Choosing moments to bound the energy of a C₁₂H₁₀ non-Kekulé diradical with two pentagons in the Pariser–Parr–Pople model

The molecule is C₁₂H₁₀, with the SMILES [CH2]C1=CC(=C2C=CC=C2)C=C1[CH2]. Its 12 carbons, numbered in that order, have one π orbital each, and the 13 bonds are 1–2–…–9, 10–11–12, 2–11, 4–10 and 5–9. The Hamiltonian is H = −t Σ hᵢⱼ + U Σ nᵢ↑nᵢ↓ + Σ Vᵢⱼ(nᵢ − 1)(nⱼ − 1), where hᵢⱼ = Σσ (c†ᵢσ cⱼσ + h.c.) hops along a bond. Here t = 2.4 eV and U = 11.26 eV. The geometry is idealized as flat, with bonds of 1.4 Å, regular rings and radial bonds from the rings; 3–4–5–9 is trans. The last sum has each pair of atoms once. At r Å apart, Vᵢⱼ is Ohno's form U/√(1 + (Ur/14.4)²) rounded to 0.01 eV, which at the shortest distances gives 7.59 eV at 1.40 Å, 5.54 eV at 2.265 Å and 5.14 eV at 2.49 Å.

E₀ is the lowest energy of this finite lattice model with 12 π electrons. Which of 10 families of constraints raise a lower bound on it most cheaply?

Bounds are rounded outwards (lower ones down, upper ones up). Unless stated otherwise, gaps and percentages come from the printed numbers.

The Hückel levels are −5.697, −4.800, −2.942, −2.400, −1.483, −1.044, 0, 1.310, 3.271, 3.883, 4.800 and 5.102 eV, so 12 free electrons close a shell below a gap of 1.044 eV, at a total of −36.73 eV. With the interaction, the best determinant found, with Sᶻ = 1, gives E₀ ≤ −23.907 eV, and a Lanczos vector of spin 1 over 853,776 determinants gives E₀ ≤ −25.382 eV. Their difference, 1.475 eV, serves as the correlation energy.

A ground state makes the matrix ⟨A†B⟩ positive semidefinite for A, B in any list of operators, and has ⟨A†(Σnᵢ − 12)⟩ = 0, so the least ⟨H⟩ under these conditions is a lower bound. The first list has 1, cᵢσ, nᵢ, nᵢ↑nᵢ↓, cᵢ↑cᵢ↓, the spins Sᵢ and their adjoints. Averaging over spin rotations and the symmetry (1↔12, 2↔11, 3↔10, 6↔9, 7↔8) leaves 261 unknown moments, and the bound is −35.478 eV. No state has the optimal moments found. They make atom 2 empty, single and double with probabilities p₀ = 0.000, p₁ = 1.000 and p₂ = 0.000, for which Cauchy–Schwarz limits √(⟨h₁₂⟩² + ⟨h₂₃⟩² + ⟨h₂,₁₁⟩²) to √(8p₁)(√p₀ + √p₂) = 0.00, yet they have √(1.486² + 1.078² + 0.690²) = 1.96.

At atom 2 the equations of motion are
  [c₂↑, H] = −2.4c₁↑ − 2.4c₃↑ − 2.4c₁₁↑ + 11.26n₂↓c₂↑ + φc₂↑,
  [n₂↓c₂↑, H] = 11.26n₂↓c₂↑ + φn₂↓c₂↑ − 2.4(n₂↓c₁↑ − S⁻₂c₁↓ + c†₁↓c₂↑c₂↓) − 2.4(n₂↓c₃↑ − S⁻₂c₃↓ + c†₃↓c₂↑c₂↓) − 2.4(n₂↓c₁₁↑ − S⁻₂c₁₁↓ + c†₁₁↓c₂↑c₂↓),
where φ = 7.59(n₁ − 1) + 7.59(n₃ − 1) + 7.59(n₁₁ − 1) + 5.54(n₄ − 1) + … is the potential of the other atoms.
They suggest some of these 10 candidates, each taken together with adjoints, spin-rotated images and i ↔ j:
- Hubbard operators: nᵢ↓cᵢ↑ on the 12 atoms
- bond hops: c†ᵢσ cⱼσ′ on the 13 bonds
- spin-dressed electrons: Sᶻᵢcⱼ↑ + S⁻ᵢcⱼ↓ on the 13 bonds
- charge-dressed electrons: nᵢcⱼ↑ on the 13 bonds
- pair-dressed holes: c†ⱼ↓cᵢ↑cᵢ↓ on the 13 bonds
- electron triples: cᵢ↑cᵢ↓cⱼ↑ on the 13 bonds
- spin twists: Sᵢ×Sⱼ on the 13 bonds
- distant spin dressings: Sᶻᵢcₖ↑ + S⁻ᵢcₖ↓ on the 18 pairs i, k two bonds apart
- two-site density matrices: ρ ⪰ 0 on the 13 bonds
- three-site density matrices: ρ ⪰ 0 on the 18 connected triples

Each round tries every candidate left. The table gives the share of the remaining gap that it closes, and in brackets the moments that it adds. Of those that close at least 2% and a third of the round's largest share, the best per added moment is kept. A row ends when its family is kept. We stop after six rounds. Figures for sets whose bounds aren't printed use unrounded values.

candidate | round 1 | round 2 | round 3 | round 4 | round 5 | round 6
Hubbard operators | 45% (103)
bond hops | 63% (373) | 44% (359)
spin-dressed electrons | 0% (305) | 14% (413) | 21% (385)
charge-dressed electrons | 34% (305) | 41% (413) | 19% (385) | 28% (633) | 22% (551)
pair-dressed holes | 24% (289) | 1% (405) | 7% (385) | 20% (633) | 9% (551) | 7% (791)
electron triples | 0% (205) | 4% (189) | 1% (179) | 4% (169) | 1% (123) | <0.1% (123)
spin twists | 0% (41) | 0% (41) | 0.3% (118) | 1% (100) | 0.1% (90) | 0% (90)
distant spin dressings | 0% (504) | 12% (644) | 17% (601) | 9% (944) | 9% (926) | 15% (1251)
two-site density matrices | 18% (22) | 5% (0) | 2% (0) | 9% (0) | 0% (0) | 0% (0)
three-site density matrices | 47% (678) | 29% (628) | 18% (544) | 29% (470)

round | added | moments | largest block | seconds for the kept set | E₀ ≥ | gap/correlation energy
1 | Hubbard operators | 364 | 14 | 0.2 | −30.887 | 373%
2 | bond hops | 723 | 28 | 0.8 | −28.458 | 209%
3 | spin-dressed electrons | 1108 | 28 | 1.4 | −27.818 | 165%
4 | three-site density matrices | 1578 | 28 | 3.1 | −27.104 | 117%
5 | charge-dressed electrons | 2129 | 42 | 9.1 | −26.725 | 91%
6 | distant spin dressings | 3380 | 60 | 26 | −26.518 | 77%

The spin-dressed electrons work together with the Hubbard operators: they raise the bound by under 0.001 eV in round 1, but by 0.755 eV in round 2. Once the Hubbard operators are in, the gain from pair-dressed holes falls from 2.393 eV to 0.077 eV. Leaving one family out of the final set multiplies its gap by 1.28 (Hubbard operators), 1.67 (bond hops), 1.51 (spin-dressed electrons), 1.29 (three-site density matrices), 1.38 (charge-dressed electrons) and 1.18 (distant spin dressings).

Here are some uncertified moments of the optima found, beside the symmetry-averaged trial state's. Some spin correlations are left out.

moment | round 1 | round 2 | round 6 | trial state
⟨n₁⟩ | 0.962 | 0.975 | 0.967 | 0.964
⟨n₂⟩ | 1.006 | 0.999 | 1.003 | 1.006
⟨n₃⟩ | 0.995 | 0.999 | 1.000 | 1.005
⟨n₄⟩ | 0.975 | 0.980 | 0.965 | 0.988
⟨n₅⟩ | 1.014 | 1.024 | 1.020 | 0.904
⟨n₁↑n₁↓⟩ | 0.092 | 0.103 | 0.112 | 0.121
⟨n₂↑n₂↓⟩ | 0.221 | 0.199 | 0.204 | 0.203
⟨n₃↑n₃↓⟩ | 0.138 | 0.141 | 0.161 | 0.160
⟨n₄↑n₄↓⟩ | 0.201 | 0.191 | 0.196 | 0.199
⟨n₅↑n₅↓⟩ | 0.202 | 0.191 | 0.213 | 0.136
⟨h₁₂⟩ | 1.401 | 1.398 | 1.377 | 1.462
⟨h₂₃⟩ | 1.084 | 1.045 | 1.033 | 0.972
⟨h₂,₁₁⟩ | 0.733 | 0.778 | 0.715 | 0.597
⟨h₃₄⟩ | 1.099 | 1.120 | 1.070 | 1.071
⟨h₄₅⟩ | 0.969 | 0.888 | 0.932 | 0.921
⟨S₁·S₂⟩ | – | – | −0.302 | −0.332
⟨S₂·S₃⟩ | – | – | −0.165 | −0.153
⟨S₂·S₁₁⟩ | – | – | −0.061 | −0.045
⟨S₃·S₄⟩ | – | – | −0.178 | −0.184

The mean occupations per one-electron orbital, each rounded on its own, are:

level | round 1 | round 2 | round 6 | trial state
−5.697 | 1.997 | 1.996 | 1.978 | 1.974
−4.800 | 1.993 | 1.993 | 1.972 | 1.960
−2.942 | 1.976 | 1.957 | 1.927 | 1.867
−2.400 | 1.945 | 1.934 | 1.907 | 1.903
−1.483 | 1.660 | 1.591 | 1.628 | 1.929
−1.044 | 1.435 | 1.475 | 1.442 | 1.022
0.000 | 0.830 | 0.858 | 0.822 | 1.006
1.310 | 0.137 | 0.129 | 0.182 | 0.155
3.271 | 0.013 | 0.024 | 0.043 | 0.065
3.883 | 0.007 | 0.024 | 0.044 | 0.045
4.800 | 0.003 | 0.008 | 0.031 | 0.041
5.102 | 0.003 | 0.011 | 0.024 | 0.030

With the multipliers checked in interval arithmetic, the families kept give −26.518 ≤ E₀ ≤ −25.382 eV. For the plain Hubbard model on the same graph, in units of t, here is the bracket with the first list and Hubbard operators, and the share of it that one more family closes.

model | Hubbard, U = 1t | Hubbard, U = 2t | Hubbard, U = 4t
E₀ ≤ | −12.413 | −9.974 | −6.815
E₀ ≥ | −12.738 | −10.928 | −8.376
bond hops | <0.1% | 0.3% | 0.3%
spin-dressed electrons | 58% | 52% | 54%
charge-dressed electrons | 19% | 11% | 13%
pair-dressed holes | 8% | 6% | 6%
electron triples | 0% | 0% | 0%
spin twists | 0% | 0% | 0%
distant spin dressings | 57% | 37% | 28%
two-site density matrices | 0% | 0% | 0%
three-site density matrices | 31% | 21% | 22%